The scattering parameter of the cut and shifted Coulomb potential in four dimensions, ℓ = 0, bounded by its Born series

In the continuum in four dimensions, H = −∇² + g v(r) (ħ = 1, mass ½), with v(r) = 1/r − 1 for r < 1 and v = 0 beyond. At zero energy and ℓ = 0 the radial function R approaches 1 − a/r². How tightly do N Born terms confine a at g = −4.9 and g = 100, and what changes with ℓ = 1?

Bounds are rounded outwards (lower ones down, upper ones up), as is the limit on the eigenvalues x, but coefficients in formulas go to the nearest. Percentages, except shares of μ, come from the printed numbers.

Expand R = Σ(−g)ⁿfₙ from the free solution f₀ = 1. Later orders are bounded and solve −fₙ₊₁″ − 3fₙ₊₁′/r = v fₙ with fₙ₊₁′(1) = −2fₙ₊₁(1). Then a = m₀g − m₁g² + m₂g³ − …, with mₙ = fₙ₊₁(1).

v f₀ = 1/r − 1
f₁ = 1/4 − r/3 + r²/8
m₀ = 1/24 ≈ 0.04166667
v f₁ = 1/(4r) − 7/12 + 11r/24 − r²/8
f₂ = 23/576 − r/12 + 7r²/96 − 11r³/360 + r⁴/192
m₁ = 1/240 ≈ 0.004166667
v f₂ = 23/(576r) − 71/576 + 5r/32 − 149r²/1440 + 103r³/2880 − r⁴/192
f₃ = 311/57600 − 23r/1728 + 71r²/4608 − r³/96 + 149r⁴/34560 − 103r⁵/100800 + r⁶/9216
m₂ = 463/967680 ≈ 0.0004784640
v f₃ = 311/(57600r) − 3233/172800 + 397r/13824 − 119r²/4608 + 509r³/34560 − 6451r⁴/1209600 + 1823r⁵/1612800 − r⁶/9216
f₄ = 370057/541900800 − 311r/172800 + 3233r²/1382400 − 397r³/207360 + 119r⁴/110592 − 509r⁵/1209600 + 6451r⁶/58060800 − 1823r⁷/101606400 + r⁸/737280
m₃ = 331/5806080 ≈ 0.00005700920
m₄ ≈ 6.871328×10⁻⁶, m₅ ≈ 8.313849×10⁻⁷, m₆ ≈ 1.007248×10⁻⁷

These are moments of a positive measure μ on the eigenvalues x of the Birman–Schwinger kernel K = √v (−∇²)⁻¹ √v, and a = ∫ g dμ/(1 + gx). Here Tr K = 1/4 = 0.25 and Tr K² = 5/288 ≈ 0.017361, which exceeds each x², so 0 < x < 1/7.5. For g > −7.5, Jensen's inequality for dμ shows that (g/24)/(1 + g/10) is below a for repulsion and above it for attraction. For x dμ it gives a ≤ g/24 − (g²/240)/(1 + 463g/4032). For (1 − 7.5x)dμ, whose mean is (m₁ − 7.5m₂)/(m₀ − 7.5m₁) = 373/6720, it gives a ≥ (28g/1569)/(1 + 373g/6720) + (299g/12552)/(1 + 2g/15). With m₀m₂ − m₁² = 299/116121600, m₀m₃ − m₁m₂ = 19/49766400 and m₁m₃ − m₂² = 8063/936404582400, the two-point Gauss rule sharpens the first formula to (g/24 + 433g²/215280)/(1 + 133g/897 + 8063g²/2411136). Decimals are shown rounded, while these formulas, the Born sums and the bounds use unrounded ones. The tables use such rules for N moments, fixing nodes at the ends of the range as needed (Radau, Lobatto), and gaps are relative to a as found by direct integration.

At g = −4.9 the sector has no bound state, since 4.9 < 7.5:
N | Born sum | lower | upper | gap
1 | −0.2042 | −0.589 | −0.204 | 87%
2 | −0.3042 | −0.493 | −0.400 | 21%
3 | −0.3605 | −0.457 | −0.4329 | 5.5%
4 | −0.3934 | −0.4468 | −0.44062 | 1.4%
5 | −0.4128 | −0.44175 | −0.441065 | 0.16%
6 | −0.4243 | −0.441170 | −0.4411055 | 0.015%
7 | −0.4311 | −0.4411092 | −0.441106856 | 0.00053%
Direct integration (uncertified) gives −0.441106923, so the four-term sum misses by 11% and the Gauss rule by 0.11%.

At g = 100 the series diverges, its radius being below m₀/m₁ ≈ 10.00:
N | Born sum | lower | upper | gap
1 | 4.167 | 0.290 | 4.17 | 740%
2 | −37.50 | 0.378 | 1.260 | 168%
3 | 441.0 | 0.438 | 0.829 | 75%
4 | −5260 | 0.492 | 0.712 | 42%
5 | 63450 | 0.498 | 0.555 | 11%
6 | −767900 | 0.5196 | 0.549 | 5.6%
7 | 9305000 | 0.5202 | 0.5268 | 1.3%
Direct integration (uncertified) gives 0.5241, so the upper bound has 85% of the slack at N = 4. The hard sphere's a ≤ 1 beats the upper bound up to N = 2.

With ℓ = 1, R approaches r − a/r³, R/r = Σ(−g)ⁿfₙ, f₀ = 1 and −fₙ₊₁″ − 5fₙ₊₁′/r = v fₙ with fₙ₊₁′(1) = −4fₙ₊₁(1):
v f₀ = 1/r − 1
f₁ = 1/8 − r/5 + r²/12
m₀ = 1/120 ≈ 0.008333333
v f₁ = 1/(8r) − 13/40 + 17r/60 − r²/12
f₂ = 13/1440 − r/40 + 13r²/480 − 17r³/1260 + r⁴/384
m₁ = 1/4480 ≈ 0.0002232143
v f₂ = 13/(1440r) − 49/1440 + 5r/96 − 409r²/10080 + 649r³/40320 − r⁴/384
f₃ = 271/537600 − 13r/7200 + 49r²/17280 − 5r³/2016 + 409r⁴/322560 − 649r⁵/1814400 + r⁶/23040
m₂ = 1/129600 ≈ 7.716049×10⁻⁶
m₃ = 1867/6386688000
Now Tr K = 1/8 = 0.125 and Tr K² = 7/2880 ≈ 0.0024306, so 0 < x < 1/20. For g > −20, (1521g/253120)/(1 + 25g/1404) + (353g/151872)/(1 + g/20) ≤ a ≤ g/120 − (g²/4480)/(1 + 14g/405). At g = −4.9 that is −0.047344 ≤ a ≤ −0.047285, around the integrated −0.04730951, a gap of 0.12% instead of 5.5%. The Gauss rule (g/120 + 0.000187658g²)/(1 + 3829g/77660 + 0.000394735g²) gives a ≤ −0.04730875. Numerically, the largest x is 1/24.52 instead of 1/8.248, and its share of μ 48% instead of 76%.